Quantum Max Cut on a graph with 14 vertices and 27 edges, with weights

On 14 qubits, hᵢⱼ = (1 − SWAPᵢⱼ)/2 projects on a singlet. Bound the top eigenvalue λ of Σ w hᵢⱼ over the 27 edges:
w = 3 on 5–6, 8–9
w = 2 on 1–2, 1–7, 2–3, 2–7, 3–6, 3–7, 4–5, 5–14, 6–7, 7–9, 8–11, 8–14, 9–10, 11–12, 11–14, 12–13, 12–14, 13–14
w = 1 on 1–5, 3–4, 4–10, 6–14, 7–8, 9–13, 10–11

Bounds are rounded outwards (lower ones down, upper ones up). Percentages come from the printed bounds, and the share of λ that the matching achieves is rounded down.

Any state's score bounds λ from below. A maximum cut, {1,2,4,6,9,11,14} | {3,5,7,8,10,12,13}, misses 1–2, 3–7, 6–14, 7–8, 11–14, 12–13, and scores 39/2 as a product state. Singlets on the matching 1–2, 3–7, 4–10, 5–6, 8–9, 11–12, 13–14 leave 1/4 on the other edges, and score 15 + 34/4 = 23.5.

From above, a star of d edges has Σh ≤ (d+1)/2, so the positive parts of 2⟨h⟩ − 1 form a fractional matching. Its dual, yᵢ + yⱼ ≥ w with y = 2 on {2,6,7,9} and 1 on {4,5,8,11,12,13,14} (0 elsewhere), gives λ ≤ (49 + 15)/2 = 32.

Squares of Hermitian operators are nonnegative, and expand by h² = h and {hᵢⱼ, hᵢₖ} = (hᵢⱼ + hᵢₖ − hⱼₖ)/2. Images are under (1 13)(2 12)(3 11)(4 10)(5 9)(6 8)(7 14).
  (4 − 2h₁,₂ − 3h₂,₃ − h₂,₇)² = 16 − 8h₁,₂ − 10.5h₂,₃ − 4.5h₂,₇ − 3h₁,₃ − h₁,₇ − 1.5h₃,₇, weight 19, 2 images
  (7 − 5h₂,₃ − 2(h₃,₄ + h₃,₆ + h₃,₇))² = 49 − 30h₂,₃ − 15(h₃,₄ + h₃,₆ + h₃,₇) − 5(h₂,₄ + h₂,₆ + h₂,₇) − 2(h₄,₆ + h₄,₇ + h₆,₇), weight 15, 2 images
  (7 − 2h₃,₄ − 4(h₄,₅ + h₄,₁₀))² = 49 − 16h₃,₄ − 28(h₄,₅ + h₄,₁₀) − 4(h₃,₅ + h₃,₁₀) − 8h₅,₁₀, weight 6, 2 images
  (5 − h₁,₅ − 2(h₄,₅ + h₅,₁₄) − 3h₅,₆)² = 25 − 5.5h₁,₅ − 10(h₄,₅ + h₅,₁₄) − 13.5h₅,₆ − (h₁,₄ + h₁,₁₄) − 1.5h₁,₆ − 3(h₄,₆ + h₆,₁₄) − 2h₄,₁₄, weight 10, 2 images
  (7 − 2(h₁,₅ + h₅,₁₄) − 3h₄,₅ − 4h₅,₆)² = 49 − 15(h₁,₅ + h₅,₁₄) − 21h₄,₅ − 26h₅,₆ − 3(h₁,₄ + h₄,₁₄) − 4(h₁,₆ + h₆,₁₄) − 2h₁,₁₄ − 6h₄,₆, weight 18, 2 images
  (6 − 2h₃,₆ − 3h₅,₆ − 4h₆,₇)² = 36 − 13h₃,₆ − 18h₅,₆ − 22h₆,₇ − 3h₃,₅ − 4h₃,₇ − 6h₅,₇, weight 8, 2 images
  (5 − 3(h₁,₇ + h₆,₇) − (h₃,₇ + h₇,₉))² = 25 − 13.5(h₁,₇ + h₆,₇) − 5.5(h₃,₇ + h₇,₉) − 1.5(h₁,₃ + h₁,₉ + h₃,₆ + h₆,₉) − 4.5h₁,₆ − 0.5h₃,₉, weight 10, 2 images
  (3 − 2(h₁,₂ + h₁,₇ + h₂,₇))² = 9 − 6(h₁,₂ + h₁,₇ + h₂,₇), weight 82, 2 images
  (3 − 2(h₃,₆ + h₃,₇ + h₆,₇))² = 9 − 6(h₃,₆ + h₃,₇ + h₆,₇), weight 51, 2 images
  (3 − 2(h₅,₆ + h₅,₁₄ + h₆,₁₄))² = 9 − 6(h₅,₆ + h₅,₁₄ + h₆,₁₄), weight 37, 2 images
The weighted sum is ≥ 0, with constant 2×19×16 + 2×15×49 + 2×6×49 + 2×10×25 + 2×18×49 + 2×8×36 + 2×10×25 + 2×82×9 + 2×51×9 + 2×37×9 = 9066. Dropping non-edges, each coefficient of −h should reach 324w:
  1–2, 12–13: 19×8 + 82×6 = 644, short by 4 each
  1–5, 9–13: 10×5.5 + 18×15 = 325
  1–7, 13–14: 19×1 + 10×13.5 + 82×6 = 646, short by 2 each
  2–3, 11–12: 19×10.5 + 15×30 = 649.5
  2–7, 12–14: 19×4.5 + 15×5 + 82×6 = 652.5
  3–4, 10–11: 15×15 + 6×16 = 321, short by 3 each
  3–6, 8–11: 15×15 + 8×13 + 10×1.5 + 51×6 = 650
  3–7, 11–14: 19×1.5 + 15×15 + 8×4 + 10×5.5 + 51×6 = 646.5, short by 1.5 each
  4–5, 9–10: 6×28 + 10×10 + 18×21 = 646, short by 2 each
  4–10: 2×6×28 = 336
  5–6, 8–9: 10×13.5 + 18×26 + 8×18 + 37×6 = 969, short by 3 each
  5–14, 7–9: 10×10 + 18×15 + 10×5.5 + 37×6 = 647, short by 1 each
  6–7, 8–14: 15×2 + 8×22 + 10×13.5 + 51×6 = 647, short by 1 each
  6–14, 7–8: 10×3 + 18×4 + 37×6 = 324
Since h ≤ 1, λ ≤ (9066 + 35)/324 < 28.0896.

Diagonalization certifies 25.8461 ≤ λ ≤ 25.8462. Measured from the lower end, the stars are 24% off and these squares 8.7%. At level k of a hierarchy, a semidefinite program finds the best sum of squares of degree-k polynomials in Paulis or swaps:
  Pauli level 1 (49 moments): λ ≤ 35.0955, 36% off
  swap level 1 (1582 moments, 1 s): λ ≤ 26.4548, 2.4% off
  Pauli level 2 (1582 moments, 3 s): λ ≤ 26.0907, 0.95% off

Uncertified ⟨h⟩ at swap level 1 (in brackets, the top eigenstate), for one edge of each symmetry class: 0.57 (0.42) on 1–2, 0.41 (0.45) on 1–5, 0.71 (0.83) on 1–7, 0.79 (0.89) on 2–3, 0.20 (0.18) on 2–7, 0.50 (0.38) on 3–4, 0.47 (0.38) on 3–6, 0.37 (0.40) on 3–7, 0.59 (0.56) on 4–5, 0.75 (0.77) on 4–10, 0.76 (0.81) on 5–6, 0.47 (0.40) on 5–14, 0.56 (0.51) on 6–7, 0.21 (0.15) on 6–14. The relaxation puts 7.586 on the 21 pairs within {1…7}, where a total spin ≥ 1/2 allows (7 − 1)(7 + 3)/8 = 7.5. That constraint with its symmetry images gives 26.4042, closing 8% of the gap.

By the printed squares alone, the matching achieves 23.5/28.0896 ≥ 83.6% of λ.